The vorticity at which a superconducting ring nucleates in a uniform field

The linearized Ginzburg–Landau operator H = (−i∇ − A)² acts on the continuum ring 1/2 < r < 1, with ∂ψ/∂r = 0 at r = 1/2 and ∂ψ/∂r = 0 at r = 1. The field is B = 8, in the hole too, so A_φ = 4r. Which angular factor e^(imφ) has the lowest level E, and what is E?

Bounds are rounded outwards (lower ones down, upper ones up). Gaps come from the printed numbers.

The enclosed flux is Φ = 4r² quanta, and sector m has the potential (m − Φ)²/r². Since 1 ≤ Φ ≤ 4, any m < 1 or m > 4 has a higher potential everywhere than the nearer of those two, and can't be lowest. Put r = 1/2 + ½x and call the radial function f(x). For f > 0 obeying the boundary conditions, a sector's lowest level lies within the range of Hf/f (Barta). When its numerator and denominator are expanded in x^j(1 − x)^(n − j), with n the larger degree, Hf/f is a weighted mean of the ratios of their coefficients. Numerical solutions suggest separating the sectors at 2.

m = 2: Hf = [−(4 + 8x + 4x²)f″ − (4 + 4x)f′ + (4 − 16x + 8x² + 16x³ + 4x⁴)f]/(1 + 2x + x²), with f′(1) = 0 and f′(0) = 0.
  f = 29 + 8x² − 25x³ + 21x⁴ − 5x⁵, f′ = 16x − 75x² + 84x³ − 25x⁴,
  Hf/f = (52 − 56x + 628x² − 816x³ + 220x⁴ + 72x⁵ − 120x⁶ + 196x⁷ + 4x⁸ − 20x⁹)/(29 + 58x + 37x² − 9x³ − 21x⁴ + 12x⁵ + 11x⁶ − 5x⁷).
The ratios are 52/29 ≈ 1.79, 412/319 ≈ 1.29, 2052/1545 ≈ 1.33, 6380/4310 ≈ 1.48, 11928/7604 ≈ 1.57, 13544/8781 ≈ 1.54, 9260/6648 ≈ 1.39, 3720/3200 ≈ 1.16, 944/896 ≈ 1.05, 160/112 ≈ 1.43, all below 2.

m = 1: Hf = [−(4 + 8x + 4x²)f″ − (4 + 4x)f′ + (16x² + 16x³ + 4x⁴)f]/(1 + 2x + x²).
  f = 7 − 3x² + 2x³, f′ = −6x + 6x²,
  Hf/f = (24 + 24x + 40x² + 40x³ − 20x⁴ − 16x⁵ + 20x⁶ + 8x⁷)/(7 + 14x + 4x² − 4x³ + x⁴ + 2x⁵).
The ratios are 24/7 ≈ 3.43, 192/63 ≈ 3.05, 688/235 ≈ 2.93, 1440/471 ≈ 3.06, 1860/550 ≈ 3.38, 1428/378 ≈ 3.78, 600/144 ≈ 4.17, 120/24 ≈ 5.00, all above 2.

m = 3: Hf = [−(4 + 8x + 4x²)f″ − (4 + 4x)f′ + (16 − 32x + 16x³ + 4x⁴)f]/(1 + 2x + x²).
  f = 8 + 13x² − 23x³ + 21x⁴ − 15x⁵ + 8x⁶ − 2x⁷, f′ = 26x − 69x² + 84x³ − 75x⁴ + 48x⁵ − 14x⁶,
  Hf/f = (24 − 16x + 372x² − 980x³ + 1500x⁴ − 980x⁵ − 132x⁶ + 348x⁷ − 92x⁸ + 68x⁹ − 8x¹¹)/(8 + 16x + 21x² + 3x³ − 12x⁴ + 4x⁵ − x⁶ − x⁷ + 4x⁸ − 2x⁹).
The ratios are 24/8 ≈ 3.00, 248/104 ≈ 2.38, 1532/621 ≈ 2.47, 5608/2232 ≈ 2.51, 13052/5328 ≈ 2.45, 21056/8824 ≈ 2.39, 24536/10313 ≈ 2.38, 20320/8490 ≈ 2.39, 11288/4822 ≈ 2.34, 3912/1802 ≈ 2.17, 824/400 ≈ 2.06, 104/40 ≈ 2.60, all above 2.

m = 4: Hf = [−(4 + 8x + 4x²)f″ − (4 + 4x)f′ + (36 − 48x − 8x² + 16x³ + 4x⁴)f]/(1 + 2x + x²).
  f = 2 + 3x² − 2x³, f′ = 6x − 6x²,
  Hf/f = (48 − 120x + 164x² − 112x³ + 80x⁴ + 64x⁵ − 20x⁶ − 8x⁷)/(2 + 4x + 5x² + 4x³ − x⁴ − 2x⁵).
The ratios are 48/2 ≈ 24.00, 216/18 ≈ 12.00, 452/71 ≈ 6.37, 588/159 ≈ 3.70, 552/215 ≈ 2.57, 480/171 ≈ 2.81, 336/72 ≈ 4.67, 96/12 ≈ 8.00, all above 2.

So the ground state has m = 2. Polynomials fitted to flatten Hf/f about the numerical energies, checked exactly, for it and for m = 3, which lies about 1.00 higher:
degree | E ≥ | E ≤ | m = 3 level ≥ | ≤ | E's gap/splitting | seconds
3 | 0.1 | 4.5 | −0.6 | 7.9 | 4.4 | 0.01
4 | 0.8 | 2.0 | 1.3 | 3.5 | 1.2 | 0.02
6 | 1.354 | 1.410 | 2.27 | 2.50 | 0.056 | 0.02
8 | 1.3789 | 1.3832 | 2.374 | 2.392 | 0.0043 | 0.03
11 | 1.381003 | 1.381051 | 2.38273 | 2.38297 | 4.8e-5 | 0.04
15 | 1.381026658 | 1.381026755 | 2.38285213 | 2.38285273 | 9.7e-8 | 0.06

The candidate sectors' lowest levels are about 3.671 (m = 1), 1.381 (m = 2), 2.383 (m = 3) and 6.087 (m = 4). The commutator bound H ≥ B would claim 8, which is false here: it omits a boundary term.

The lowest sector as B is scaled:
factor | m | lower | upper
0.3 | 1 | 0.3436 | 0.3437
0.55 | 1 | 0.4707 | 0.4708
0.85 | 2 | 1.0074 | 1.0075
1 | 2 | 1.3810 | 1.3811
1.1 | 2 | 1.8513 | 1.8514